A spin-4 Bose gas with collision energies 0, 8, 4, 5, 3: bounds for all particle numbers

N bosons of spin f = 4 share one spatial mode, so each has 9 states. With n_F the number of pairs of total spin F = 0, 2, 4, 6, 8,
H = 8 n₂ + 4 n₄ + 5 n₆ + 3 n₈.
Bound the ground-state energy E_N for every N, and the energy per pair e = lim 2E_N/N².

After allowing for any numerical error, bounds are rounded outwards (lower ones down, upper ones up), and the certificate's constant and x_F terms down. Gaps and percentages come from the printed numbers.

The energy per pair is linear in the fractions x_F of pairs with each F, and any condensate bounds it from above. In one Zeeman state the x_F are squared Clebsch–Gordan coefficients, and the energies are about 3 for |4⟩, 3.933 for |3⟩, 3.824 for |2⟩, 4.686 for |1⟩ and 3.954 for |0⟩. The lowest has x = (0, 0, 0, 0, 1). Among all superpositions of two Zeeman states, the following have the two lowest interior minima. The state √p |3⟩ + √(1 − p) |2⟩ has (59/15) p² + (2734/715) (1 − p)² + (34/5) p(1 − p), which is at most 3.6362 at p = 0.443. The state √p |3⟩ + √(1 − p) |−3⟩ has at most (59/15) p² + (59/15) (1 − p)² + 7.06900 p(1 − p), which is at most 3.7340 at p = 1/2. A search over all 9 amplitudes finds nothing below the best of these, so e ≤ 3.0000, with x ≈ (0, 0, 0, 0, 1.000).

For k = 1, …, 8, the rank-k multipole's square, N + 2 Σ R_k(F) n_F with the 6j symbol R_k(F) = 9{4 4 F; 4 4 k}, isn't negative. So G_k = Σ R_k(F) x_F ≥ −1/(N − 1), which tends to 0. Minimizing over the x_F under such conditions bounds e from below. Start from e ≥ 0 at x₀ = 1, and each time impose the violated one that gains most.
1. G₅ = (−572 x₀ + 247 x₂ − 166 x₄ + 241 x₆ + 16 x₈)/572 is −1 there. Imposing G₅ ≥ 0 gives e ≥ 2.9183, at x₀ = 4/147 and x₈ = 143/147. In its place, G₇ (which was −1.0) would give 2.8743, G₃ (which was −1.0) would give 2.3913 and G₁ (which was −1.0) would give 1.6666.
2. G₇ = (−1430 x₀ + 364 x₂ + 560 x₄ + 76 x₆ + x₈)/1430 is −0.0265 there. Imposing G₇ ≥ 0 gives e ≥ 2.9913, at x₀ = 9/581, x₄ = 22/581 and x₈ = 550/581.
All 8 now hold. As Σ x_F = 1,
8 x₂ + 4 x₄ + 5 x₆ + 3 x₈ ≥ 2.99135 + 0.23885 G₅ + 2.7525 G₇ + 4.20487 x₂ + 1.76172 x₆,
so for every N, 2.99135 N(N − 1) − 2.99135 N ≤ 2E_N ≤ 3 N(N − 1). This certificate is rounded.

Unrounded, the best condensate has G₁ ≈ 0.80, G₂ ≈ 0.51, G₃ ≈ 0.25, G₄ ≈ 0.098, G₅ ≈ 0.028, G₆ ≈ 0.0056, G₇ ≈ 0.00070, G₈ ≈ 4.1×10⁻⁵. Its excess of 0.00865 over 2.99135 comes from the certificate's terms (multiplier times value in the unrounded state), led by 0.23885·0.0280 for G₅ (77%) and 2.7525·0.000699 for G₇ (22%). The other 1% is rounding.

Any q of the bosons have at least the q-particle ground energy, so that energy per pair also bounds e. It can be taken for the plain H, or after subtracting the best multiples of the G_k.
q | levels | e ≥, plain | e ≥, with G_k | gap | time
2 | 5 | 0.0000 | 2.9913 | 0.69% | <1 ms
3 | 13 | 2.5588 | 2.9990 | 0.079% | 60 ms
4 | 33 | 2.5588 | 2.9990 | 0.079% | 0.1 s
6 | 151 | 2.9999 | 2.9999 | 0.0079% | 60 ms
8 | 526 | 2.9999 | 2.9999 | 0.0079% | 0.3 s
Gaps are shares of 64/15 − 3.0000, the gain over the mean pair energy. So 2.9999 ≤ e ≤ 3.0000, with the lower bound from the row q = 6, whose own certificate isn't printed.

At finite N, the bounds on E_N are:
N | ≥ (same certificate) | ≥ (linear program at this N) | ≤ (diagonalization) | ≤ (condensate)
6 | 35.8 | 35.8 | 45.0 | 45.0
8 | 71.7 | 71.7 | 84.0 | 84.0
9 | 94.2 | 94.2 | 108.0 | 108.0
12 | 179.4 | 179.4 | 198.0 | 198.0
16 | 335.0 | 335.0 | 360.0 | 360.0